Sums of squares for a spin-½ chain with XXZ, YYZ and Z terms

Each site n ∈ ℤ has a spin ½, with Pauli matrices Xₙ, Yₙ, Zₙ, and

H = Σₙ [XₙXₙ₊₁Zₙ₊₂ − 0.25 YₙYₙ₊₁Zₙ₊₂ − Zₙ].

Bound the ground-state energy per site, e, by writing H as a constant plus squares.

Bounds are rounded outwards (lower ones down, upper ones up), but values after ≈ are rounded to the nearest. Gaps come from the printed numbers.

Term by term, e ≥ −2.25. Anticommuting terms do better, with a term shared among its translates where that helps: (0.5X₁X₂Z₃ + 0.5X₂X₃Z₄ − Z₂)² = 1.5 and (−(1/12)Y₁Y₂Z₃ − (1/12)Y₂Y₃Z₄ − (1/12)Y₃Y₄Z₅)² = 1/48, so e ≥ −√1.5 − √(1/48) ≥ −1.370.

A square A†A has a nonnegative mean, and a Pauli string's lies in [−1, 1]. Write ≃ for equality once summed over translates.
A = 11 − 8Z₂ + 5X₁X₂Z₃ + 5X₂X₃Z₄ has A†A = 235 − 176Z₂ + 110X₁X₂Z₃ + 110X₂X₃Z₄ ≃ 235 − 176Z₁ + 220X₁X₂Z₃.
B = 11 − 8Z₂ − 5Y₁Y₂Z₃ − 5Y₂Y₃Z₄ has B†B = 235 − 176Z₂ − 110Y₁Y₂Z₃ − 110Y₂Y₃Z₄ ≃ 235 − 176Z₁ − 220Y₁Y₂Z₃.
The summand of H is then ≃ (1/220) A†A + (1/880) B†B − 235/176, so e ≥ −235/176 ≈ −1.3352.

Matrix-product states of bond dimension χ give e ≤ −1.270 (χ = 2), −1.28952 (χ = 4) and −1.28958 (χ = 8 to 32). From its unrounded means, the best has ⟨A†A⟩ = 7.97 and ⟨B†B⟩ = 8.3. With their weights these contribute 0.0362 + 0.0094 = 0.0456, which up to rounding is its excess over −235/176. The best product state found has −1.08866, which puts the correlation energy at about 0.20092. Gaps to −1.28958 below are fractions of that.

A semidefinite program finds the best squares built from all strings, of limited length, in a window of sites, with leftover terms of H bounded by their size:

most factors | most sites spanned | window | strings | e ≥ | gap | time
1 | 1 | 4 | 13 | −2.25 | 478% | 0.01 s
1 | 1 | 12 | 37 | −2.25 | 478% | 0.02 s
2 | 2 | 4 | 40 | −1.335 | 23% | 0.02 s
2 | 2 | 10 | 112 | −1.307 | 8.7% | 0.09 s
2 | 3 | 6 | 100 | −1.2984 | 4.4% | 0.1 s
3 | 3 | 4 | 112 | −1.335 | 23% | 0.09 s
3 | 3 | 6 | 208 | −1.29039 | 0.40% | 0.7 s
2 | 3 | 10 | 184 | −1.2962 | 3.3% | 0.5 s
3 | 3 | 8 | 304 | −1.28983 | 0.12% | 3 s
3 | 4 | 6 | 397 | −1.28994 | 0.18% | 3 s

So −1.28983 ≤ e ≤ −1.28958. The lower bound comes from the row (3, 3, 8), by a separate certificate that is not printed.

uncertified mean | best row's optimum | trial state
XₙXₙ₊₁Zₙ₊₂ | −0.371 | −0.370
YₙYₙ₊₁Zₙ₊₂ | 0.370 | 0.369
Zₙ | 0.826 | 0.827